Concavity between exact solutions for a cosh-type well in two-dimensional hyperbolic space

(a) A particle in two-dimensional hyperbolic space of curvature −1 has H = −∇² + V with V = cosh⁴r − (38/3) cosh²r (ħ²/2m = 1), where r is the distance from a fixed point. E₀ is its lowest energy. Enclose E₀ using nearby potentials whose lowest states are known in closed form.
(b) As in (a), with V = 4 cosh⁴r − (82/3) cosh²r.
(c) As in (a), with V = 9 cosh⁴r − 44 cosh²r.

Bounds, including those on roots, are rounded outwards (lower ones down, upper ones up). Gaps and percentages come from the rounded numbers as printed.

(a) The ground state has no node, so work among radial states. Here ∇²ψ = ψ″ + ψ′ coth r, with weight sinh r. Put y = sech²r ∈ (0, 1], so that y′ = −2y tanh r, tanh²r = 1 − y and V = 1/y² − 38/(3y).

Let λ be the coefficient of 1/y in V, here −38/3. The lowest level E(λ) is a minimum of linear functions, so it is concave. With φ = e^(−(1/2)cosh²r) cosh r,
  Hφ = [(λ + 6)/y − 5]φ
  H((1/y)φ) = [(λ + 10)/y² − 19/y + 6]φ
  H((1/y²)φ) = [(λ + 14)/y³ − 41/y² + 20/y]φ
  H((1/y³)φ) = [(λ + 18)/y⁴ − 71/y³ + 42/y²]φ
At λ = −4N − 6, H keeps polynomials of degree N in 1/y, times φ. The N + 1 eigenfunctions so found have at most N nodes, so they are the lowest.

N = 0, λ = −6: E = −5.

N = 1, λ = −10: the matrix [[−5, 6], [−4, −19]] has the characteristic polynomial (E + 7)(E + 17), with lowest root −17.

N = 2, λ = −14: the matrix [[−5, 6, 0], [−8, −19, 20], [0, −4, −41]] has the characteristic polynomial E³ + 65E² + 1207E + 6263, with lowest root between −36.8716 and −36.8715.

N = 3, λ = −18: the matrix [[−5, 6, 0, 0], [−12, −19, 20, 0], [0, −8, −41, 42], [0, 0, −4, −71]] has the characteristic polynomial E⁴ + 136E³ + 6094E² + 104760E + 570993, with lowest root between −64.831 and −64.8309.

The chord from N = 1 to 2 lies under the curve, so E₀ ≥ (1/3)(−17) + (2/3)(−36.8716) ≥ −30.2478. The chord from N = 3 to 2, continued, lies over it: E₀ ≤ (4/3)(−36.8715) − (1/3)(−64.831) ≤ −27.5516. The chord from N = 0 to 1, continued, lies over it: E₀ ≤ (5/3)(−17) − (2/3)(−5) ≤ −25.

So −30.2478 ≤ E₀ ≤ −27.5516, a gap of 25% of the zero-point energy (10.8). Numerically (uncertified) E₀ ≈ −29.34144. On the same scale the lower bound misses it by 8.4%, and the upper bounds −27.5516 and −25.0000 by 17% and 40%.

(b) Put y = sech²r ∈ (0, 1], so that y′ = −2y tanh r, tanh²r = 1 − y and V = 4/y² − 82/(3y).

Let λ be the coefficient of 1/y in V, here −82/3. With φ = e^(−cosh²r) cosh r,
  Hφ = [(λ + 14)/y − 8]φ
  H((1/y)φ) = [(λ + 22)/y² − 26/y + 6]φ
  H((1/y²)φ) = [(λ + 30)/y³ − 52/y² + 20/y]φ
  H((1/y³)φ) = [(λ + 38)/y⁴ − 86/y³ + 42/y²]φ
At λ = −8N − 14, H keeps polynomials of degree N in 1/y, times φ.

N = 0, λ = −14: E = −8.

N = 1, λ = −22: the matrix [[−8, 6], [−8, −26]] has the characteristic polynomial E² + 34E + 256, with lowest root −17 − √33, between −22.7446 and −22.7445.

N = 2, λ = −30: the matrix [[−8, 6, 0], [−16, −26, 20], [0, −8, −52]] has the characteristic polynomial E³ + 86E² + 2232E + 17088, with lowest root between −44.3917 and −44.3916.

N = 3, λ = −38: the matrix [[−8, 6, 0, 0], [−24, −26, 20, 0], [0, −16, −52, 42], [0, 0, −8, −86]] has the characteristic polynomial E⁴ + 172E³ + 10172E² + 242128E + 1912576, with lowest root between −74.2504 and −74.2503.

The chord from N = 1 to 2 lies under the curve, so E₀ ≥ (1/3)(−22.7446) + (2/3)(−44.3917) ≥ −37.176. The chord from N = 3 to 2, continued, lies over it: E₀ ≤ (4/3)(−44.3916) − (1/3)(−74.2504) ≤ −34.4386. The chord from N = 0 to 1, continued, lies over it: E₀ ≤ (5/3)(−22.7445) − (2/3)(−8) ≤ −32.5741.

So −37.1760 ≤ E₀ ≤ −34.4386, a gap of 26% of the zero-point energy (10.4). Numerically (uncertified) E₀ ≈ −36.26116. On the same scale the lower bound misses it by 8.8%, and the upper bounds −34.4386 and −32.5741 by 18% and 35%.

(c) Put y = sech²r ∈ (0, 1], so that y′ = −2y tanh r, tanh²r = 1 − y and V = 9/y² − 44/y.

Let λ be the coefficient of 1/y in V, here −44. With φ = e^(−(3/2)cosh²r) cosh r,
  Hφ = [(λ + 24)/y − 11]φ
  H((1/y)φ) = [(λ + 36)/y² − 33/y + 6]φ
  H((1/y²)φ) = [(λ + 48)/y³ − 63/y² + 20/y]φ
  H((1/y³)φ) = [(λ + 60)/y⁴ − 101/y³ + 42/y²]φ
At λ = −12N − 24, H keeps polynomials of degree N in 1/y, times φ.

N = 0, λ = −24: E = −11.

N = 1, λ = −36: the matrix [[−11, 6], [−12, −33]] has the characteristic polynomial (E + 15)(E + 29), with lowest root −29.

N = 2, λ = −48: the matrix [[−11, 6, 0], [−24, −33, 20], [0, −12, −63]] has the characteristic polynomial E³ + 107E² + 3519E + 34581, with lowest root between −52.5882 and −52.5881.

N = 3, λ = −60: the matrix [[−11, 6, 0, 0], [−36, −33, 20, 0], [0, −24, −63, 42], [0, 0, −12, −101]] has the characteristic polynomial E⁴ + 208E³ + 15142E² + 450864E + 4509273, with lowest root between −84.2676 and −84.2675.

The chord from N = 1 to 2 lies under the curve, so E₀ ≥ (1/3)(−29) + (2/3)(−52.5882) ≥ −44.7255. The chord from N = 3 to 2, continued, lies over it: E₀ ≤ (4/3)(−52.5881) − (1/3)(−84.2676) ≤ −42.0282. The chord from N = 0 to 1, continued, lies over it: E₀ ≤ (5/3)(−29) − (2/3)(−11) ≤ −41.

A rough trial state does no better. Take ψ = (1 − y)φ with φ = sech⁵r, so that ψ′/φ = (7y − 5) tanh r. Averaging over the normalized φ², ⟨yⁿ⁺¹⟩/⟨yⁿ⟩ = (2n + 9)/(2n + 11), so ⟨1/y²⟩ = 9/5, ⟨1/y⟩ = 9/7, ⟨y⟩ = 9/11, ⟨y²⟩ = 9/13 and ⟨y³⟩ = 3/5. Then
  norm = ⟨1 − 2y + y²⟩ = 1 − 18/11 + 9/13 = 8/143
  kinetic = ⟨25 − 95y + 119y² − 49y³⟩ = 25 − 855/11 + 1071/13 − 147/5 = 184/715
  potential = ⟨9/y² − 62/y + 97 − 44y⟩ = 81/5 − 558/7 + 97 − 36 = −88/35
and E₀ ≤ (184/715 − 88/35)/(8/143) = −1412/35 < −40.3428.

So −44.7255 ≤ E₀ ≤ −42.0282, a gap of 27% of the zero-point energy (9.90). Numerically (uncertified) E₀ ≈ −43.87640. On the same scale the lower bound misses it by 8.6%, and the upper bounds −42.0282, −41.0000 and −40.3428 by 19%, 29% and 36%.